Weighted Anderson clusters for a spin-(½, 1, ½, ½) Heisenberg strip with four sites, three hexagons and three octagons per cell

Each cell n ∈ ℤ has spins aₙ, bₙ, cₙ and dₙ of lengths ½, 1, ½ and ½ (ħ = 1), and

H = Σₙ [aₙ·bₙ + bₙ·cₙ + bₙ·dₙ + aₙ·aₙ₊₁ + cₙ·cₙ₊₁ + dₙ·dₙ₊₁].

Bound the ground-state energy per cell, e, by sharing each coupling among its copies in a finite cluster, equally and then optimally.

Gaps and percentage ranges come from the printed, rounded bounds, and the ranges are rounded outwards (lower ends down, upper ends up).

If the translates of K add up to H, then e is at least K's lowest level. All bounds are verified and rounded outwards. On the consecutive sites c₁, d₁, a₂, b₂, c₂, d₂, a₃ (written c₁…a₃), equal shares give

K = a₂·b₂ + b₂·c₂ + b₂·d₂ + a₂·a₃ + c₁·c₂ + d₁·d₂.

The sectors of K begin at −3.159 for total spin 0 (9 multiplets), −3.583 for 1 (19), −2.376 for 2 (15), −0.531 for 3 (6) and 2.25 for 4 (1). So e ≥ −3.583.

On a₁…a₃, equal shares give

K = (1/2) (a₁·b₁ + a₂·b₂ + b₁·c₁ + b₂·c₂ + b₁·d₁ + b₂·d₂ + a₁·a₂ + a₂·a₃) + c₁·c₂ + d₁·d₂.

The lowest sectors of K begin at −3.4784 for total spin ½ (62 multiplets), −3.107 for 3/2 (83), −2.378 for 5/2 (62) and −1.113 for 7/2 (29). So e ≥ −3.479.

The lowest multiplet has ⟨a₁·b₁⟩ = −0.88 and ⟨a₂·b₂⟩ = −0.73; ⟨b₁·c₁⟩ = −0.666 and ⟨b₂·c₂⟩ = −0.674; ⟨b₁·d₁⟩ = −0.666 and ⟨b₂·d₂⟩ = −0.674; ⟨a₁·a₂⟩ = −0.28 and ⟨a₂·a₃⟩ = −0.40. To first order, moving part of a positive coupling to a copy with a higher mean raises the level, though the joint optimum need not follow this for every copy. Optimizing and rounding gives

K = 0.2 a₁·b₁ + 0.8 a₂·b₂ + 0.3 b₁·c₁ + 0.7 b₂·c₂ + 0.3 b₁·d₁ + 0.7 b₂·d₂ + 0.5 a₁·a₂ + 0.5 a₂·a₃ + c₁·c₂ + d₁·d₂.

The lowest sectors of K begin at −3.4564 for total spin ½, −3.219 for 3/2, −2.743 for 5/2 and −1.482 for 7/2. So e ≥ −3.457. This cluster's −3.456 in the table below uses the shares before rounding.

Matrix-product states of bond dimension χ give e ≤ −2.828 (χ = 2), −3.001 (χ = 4), −3.107 (χ = 8), −3.135 (χ = 16), −3.143 (χ = 32) and −3.144 (χ = 48). For 9 of the 17 clusters tried, picked by their results, the table has the lower bound with equal shares, that level's total spin, and the bound with optimized shares. A gap is the distance to −3.144 as a fraction of |e| ≈ 3.144.

cluster | spins | states | equal shares | total spin | gap | optimized | gap | time
c₁…a₃ | 7 | 192 | −3.583 | 1 | 14% | −3.583 | 14% | 0.01 s
a₁…d₂ | 8 | 576 | −3.583 | 0 | 14% | −3.583 | 14% | 0.01 s
a₁…a₃ | 9 | 1152 | −3.479 | ½ | 11% | −3.456 | 9.9% | 0.08 s
c₁…d₃ | 10 | 2304 | −3.392 | 1 | 7.9% | −3.348 | 6.5% | 0.07 s
d₁…a₄ | 10 | 2304 | −3.446 | 0 | 9.6% | −3.392 | 7.9% | 0.1 s
a₁…b₃ | 10 | 3456 | −3.502 | ½ | 11% | −3.455 | 9.9% | 0.1 s
b₁…c₃ | 10 | 3456 | −3.494 | ½ | 11% | −3.439 | 9.4% | 0.09 s
c₁…a₄ | 11 | 4608 | −3.369 | ½ | 7.2% | −3.292 | 4.7% | 0.1 s
a₁…d₃ | 12 | 13824 | −3.306 | ½ | 5.2% | −3.244 | 3.2% | 0.5 s

So −3.244 ≤ e ≤ −3.144. The lower bound comes from the row a₁…d₃, whose shares are listed below.

On a₁…d₃, the rounded shares below, listed from left to right, prove e ≥ −3.244. At the optimum, some state of the lowest level gives all copies of a term one mean. The means are uncertified.

term | copies' means at equal shares | new shares | common mean at the optimum | trial state
aₙ·bₙ | −0.77, −0.68, −0.77 | 0.1, 0.8, 0.1 | −0.753 | −0.766
bₙ·cₙ | −0.77, −0.68, −0.77 | 0.1, 0.8, 0.1 | −0.753 | −0.766
bₙ·dₙ | −0.77, −0.68, −0.77 | 0.1, 0.8, 0.1 | −0.753 | −0.766
aₙ·aₙ₊₁ | −0.36, −0.36 | 0.5, 0.5 | −0.328 | −0.283
cₙ·cₙ₊₁ | −0.36, −0.36 | 0.5, 0.5 | −0.328 | −0.283
dₙ·dₙ₊₁ | −0.36, −0.36 | 0.5, 0.5 | −0.328 | −0.283

The classical energy is −2.25, so fluctuations deepen it by 39.7 to 44.2%. Linear spin-wave theory gives −3.0633, above [−3.244, −3.144].

With coupling J on dₙ·dₙ₊₁, the cluster a₁…a₃ has these rounded best shares. The upper bounds use χ ≤ 16.

J | equal-share bound | shares of aₙ·bₙ | bₙ·cₙ | bₙ·dₙ | aₙ·aₙ₊₁ | e ≥ | e ≤
0.25 | −3.203 | 0.2, 0.8 | 0.3, 0.7 | 0.2, 0.8 | 0.5, 0.5 | −3.183 | −2.967
0.5 | −3.271 | 0.2, 0.8 | 0.3, 0.7 | 0.3, 0.7 | 0.5, 0.5 | −3.250 | −3.013
1.5 | −3.756 | 0.1, 0.9 | 0.3, 0.7 | 0.4, 0.6 | 0.5, 0.5 | −3.733 | −3.287
2 | −4.073 | 0.1, 0.9 | 0.3, 0.7 | 0.4, 0.6 | 0.5, 0.5 | −4.048 | −3.459